Seven impenetrable particles of unequal masses

Point particles of masses 1, 4, 6, 1, 4, 6 and 6 keep that order in a hard box of length 1. H = −Σ(1/mᵢ)∂ᵢ², and ψ vanishes at every contact, so this is a billiard in a 7-simplex. Bound its ground energy E, in units of π².

Bounds are rounded outwards (lower ones down, upper ones up). Percentages come from the printed bounds.

Equal masses m are free fermions with E = 140/m, and adding mass lowers E, so 70/3 ≤ E ≤ 140.

Let s₀, …, s₇ be the gaps. Their product φ is positive, and its local energy Hφ/φ, whose minimum is a lower bound (Barta), is 2/(s₀s₁) + 1/(2s₁s₂) + 1/(3s₂s₃) + 2/(s₃s₄) + 1/(2s₄s₅) + 1/(3s₅s₆) + 1/(3s₆s₇). Apply AM–GM with the weights (8, 3, 2, 7, 3, 3, 4)/30. The resulting monomial is least at s = (8, 11, 5, 9, 10, 6, 7, 4)/60, so π²E ≥ 8×30³/(4⁴·5⁵·6⁶·7¹⁴·8¹⁶·9⁹·10¹⁰·11¹¹·12⁸·18³·24⁴)^(1/30), or E ≥ 32.57.

Dropping the kinetic energy of every (k + 1)-th particle turns it into a wall that may stand anywhere. A block between walls costs e/length², and by Hölder the blocks together cost at least (Σ∛e)³. Unequal blocks are triangles and tetrahedra, certified by finite elements. Their e and all cube roots are rounded down.

k | frozen particles | blocks' masses and e | cost
1 | 1, 3, 5, 7 | (4) 1/4; (1) 1; (6) 1/6 | (0.629 + 1 + 0.550)³ ≥ 10.34
1 | 2, 4, 6 | (1) 1; (6) 1/6; (4) 1/4; (6) 1/6 | (1 + 0.550 + 0.629 + 0.550)³ ≥ 20.32
2 | 1, 4, 7 | (4, 6) 1.031; (4, 6) 1.031 | (1.010 + 1.010)³ ≥ 8.242
2 | 2, 5 | (1) 1; (6, 1) 2.475; (6, 6) 5/6 | (1 + 1.352 + 0.941)³ ≥ 35.70
2 | 3, 6 | (1, 4) 2.812; (1, 4) 2.812; (6) 1/6 | (1.411 + 1.411 + 0.550)³ ≥ 38.34
3 | 1, 5 | (4, 6, 1) 5.857; (6, 6) 5/6 | (1.802 + 0.941)³ ≥ 20.63
3 | 2, 6 | (1) 1; (6, 1, 4) 5.466; (6) 1/6 | (1 + 1.761 + 0.550)³ ≥ 36.29
3 | 3, 7 | (1, 4) 2.812; (1, 4, 6) 5.678 | (1.411 + 1.784)³ ≥ 32.61
3 | 4 | (1, 4, 6) 5.678; (4, 6, 6) 2.713 | (1.784 + 1.394)³ ≥ 32.09

Each particle moves in k of its k + 1 rows, so E ≥ 10.34 + 20.32 ≥ 30.66, E ≥ (8.242 + 35.70 + 38.34)/2 ≥ 41.14 and E ≥ (20.63 + 36.29 + 32.61 + 32.09)/3 ≥ 40.54. From above, try Πsᵃ, with a power a for each gap.

gap | adjacent Σ1/m | a | Σ(1/m)/(2a − 1) | mean s
s₀ | 1 | 7/4 | 2/5 | 4.5/31.5 = 0.143
s₁ | 1 + 1/4 = 5/4 | 7/4 | 1/2 | 4.5/31.5 = 0.143
s₂ | 1/4 + 1/6 = 5/12 | 5/4 | 5/18 | 3.5/31.5 = 0.111
s₃ | 1/6 + 1 = 7/6 | 7/4 | 7/15 | 4.5/31.5 = 0.143
s₄ | 1 + 1/4 = 5/4 | 7/4 | 1/2 | 4.5/31.5 = 0.143
s₅ | 1/4 + 1/6 = 5/12 | 5/4 | 5/18 | 3.5/31.5 = 0.111
s₆ | 1/6 + 1/6 = 1/3 | 5/4 | 2/9 | 3.5/31.5 = 0.111
s₇ | 1/6 | 1 | 1/6 | 3/31.5 = 0.095

With Σ(2a + 1) = 31.5 and the fourth column's sum, Dirichlet's integral gives π²E ≤ 30.5×29.5×(253/90)/4. A polynomial factor improves on it:

degree | terms | E ≤ | excess over 41.14 | time
0 | 1 | 64.07 | 56% | 10 ms
1 | 8 | 62.46 | 52% | 7 ms
2 | 36 | 57.35 | 39% | 10 ms
3 | 120 | 55.82 | 36% | 30 ms

So 41.14 ≤ E ≤ 55.82, where the lower bound is that of k = 2. The last trial state has the mean gaps (0.142, 0.152, 0.109, 0.151, 0.154, 0.109, 0.101, 0.082).